Ground-state bootstrap of two coupled Kerr oscillators with one-photon driving

Bosonic modes a and b have, with no cut-off on the number of quanta,
  H = a†²a² + b†²b² − b†b + 0.25(b† + b) + 0.5(a†b† + ab).
Bound its lowest eigenvalue E₀ on both sides.

Bounds, including derived ones, are rounded outwards (lower ones down, upper ones up). Widths and growth factors come from the printed numbers.

Means are taken in a ground state, averaged over complex conjugation, so they are real. The equations of motion are
  [a, H] = 2a†a² + 0.5b†
  [b, H] = 2b†b² + 0.5a† − b + 0.25
Stationarity, ⟨[O, H]⟩ = 0, gives
  O = a: 2⟨a†a²⟩ + 0.5⟨b⟩ = 0
  O = b: 2⟨b†b²⟩ + 0.5⟨a⟩ − ⟨b⟩ + 0.25 = 0
  O = a²: 4⟨a†a³⟩ + 2⟨a²⟩ + ⟨b†a⟩ = 0
  O = a†b: −2⟨a†b†a²⟩ + 2⟨b†²ab⟩ + 0.5⟨a²⟩ − ⟨b†a⟩ − 0.5⟨b²⟩ + 0.25⟨a⟩ = 0
  O = ab: 2⟨a†a²b⟩ + 2⟨b†ab²⟩ + 0.5⟨a†a⟩ − ⟨ab⟩ + 0.5⟨b†b⟩ + 0.25⟨a⟩ + 0.5 = 0
No operator lowers the ground energy, so ⟨O†[H, O]⟩ ≥ 0:
  O = a: −2⟨a†²a²⟩ − 0.5⟨ab⟩ ≥ 0
  O = a†: 2⟨a†²a²⟩ + 4⟨a†a⟩ + 0.5⟨ab⟩ ≥ 0
  O = b: −2⟨b†²b²⟩ − 0.5⟨ab⟩ + ⟨b†b⟩ − 0.25⟨b⟩ ≥ 0
  O = b†: 2⟨b†²b²⟩ + 0.5⟨ab⟩ + 3⟨b†b⟩ + 0.25⟨b⟩ − 1 ≥ 0
  O = a†a: −0.5⟨ab⟩ ≥ 0
  O = a†b: 2⟨a†²b†a²b⟩ − 2⟨a†b†²ab²⟩ − 0.5⟨a†a²b⟩ + 5⟨a†b†ab⟩ + 0.5⟨b†ab²⟩ − 2⟨b†²b²⟩ − 0.25⟨a†ab⟩ − ⟨ab⟩ + ⟨b†b⟩ − 0.25⟨b⟩ ≥ 0

For a short certificate, H equals −2.3 + v†Gv, where the positive pivots of G's Gaussian elimination show that it is a sum of squares:
  v = (ab, b†b, a†a, b, a, b†, a†, 1), G = [0.442, 0, 0, 0.0007, 0.0884, 0, 0, 0.41; 0, 1, −0.221, −0.146, 0.0843, 0.146, −0.085, −1.06; 0, −0.221, 1, −0.0836, 0.0999, −0.0048, −0.0999, −0.56; 0.0007, −0.146, −0.0836, 0.0758, −0.0006, 0, 0.0487, 0.269; 0.0884, 0.0843, 0.0999, −0.0006, 0.08, 0.0413, 0, −0.097; 0, 0.146, −0.0048, 0, 0.0413, 0.0442, 0.0006, −0.165; 0, −0.085, −0.0999, 0.0487, 0, 0.0006, 0.04, 0.1969; 0.41, −1.06, −0.56, 0.269, −0.097, −0.165, 0.1969, 2.2158], pivots ≈ 0.44, 1.0, 0.95, 0.040, 0.024, 0.0031, 0.0035, 0.038
So E₀ ≥ −2.3.

By themselves, squares O†O with O above degree 2 add nothing, since their leading terms can't cancel. They count in the rows that impose both ⟨O†O⟩ ≥ 0 and ⟨O†[H, O]⟩ ≥ 0. The table has the least and greatest ⟨H⟩ that the constraints allow, for all O up to a degree, from exactly checked semidefinite duals. The width between them is relative to 0.764, the best upper bound's gain over the best coherent state, whose energy is about −1.014.

constraints | free moments | lower | upper | width | seconds
squares only | 37 | −1.806 | none | — | 0.04
both, degree 2 | 51 | −1.806 | −0.745 | 1.4 | 0.1
both, degree 3 | 120 | −1.7815 | −1.697 | 0.11 | 2
both, degree 4 | 228 | −1.777886887 | −1.777886885 | 2.6×10⁻⁹ | 28

A trial state with 30 oscillator states a mode gives E₀ ≤ −1.777886885. With constraints left out at degree 3, each bound's distance from the opposite end of the best interval, [−1.777886887, −1.777886885], grows by the factor in brackets:

restriction | lower | upper
O above degree 2 only annihilates | −1.803 (×7.0) | −0.952 (×10)
O above degree 2 has at most one creation operator | −1.792 (×3.9) | −1.280 (×6.2)
no O above degree 2 mixes modes | −1.795 (×4.7) | −1.329 (×5.5)
⟨O†[H, O]⟩ ≥ 0 only to degree 2, stationarity kept | −1.7835 (×1.6) | −1.342 (×5.4)
⟨O†O⟩ only to degree 2 | −1.801 (×6.4) | −1.616 (×2.0)

With ⟨H⟩ at most the trial state's energy, the constraints bound other means, beside uncertified values.

mean of | certified at degree 3 | an optimum with squares only
a†a | [0.681, 0.722] | 0.70
b†b | [1.174, 1.196] | 1.21
a†²a² | [0.1011, 0.1101] | 0.092
a† + a | [1.139, 1.212] | 1.08
a†² + a² | [0.197, 0.211] | 0.18
a†b + b†a | [−0.574, −0.544] | −0.48
a†b† + ab | [−1.741, −1.704] | −1.74
a†b†ab | [0.974, 1.022] | 1.02

The best coherent state, rounded to a = 0.6 and b = −0.9, gives E₀ ≤ −1.014. On the Fock states |0, 0⟩, |0, 1⟩, |1, 1⟩, |1, 2⟩, |2, 2⟩,
  H = [0, 0.25, 0.5, 0, 0; 0.25, −1, 0, 0.5√2, 0; 0.5, 0, −1, 0.25√2, 1; 0, 0.5√2, 0.25√2, 0, 0; 0, 0, 1, 0, 2],
and the vector (−0.41, 0.71, 1, −0.51, −0.27) gives E₀ ≤ −1.65. The ratio ⟨a†²a²⟩/⟨a†a⟩² is in [0.193, 0.238], so the number distribution is narrower than Poisson's. The covariance of a†a and b†b is positive, in [0.11, 0.23].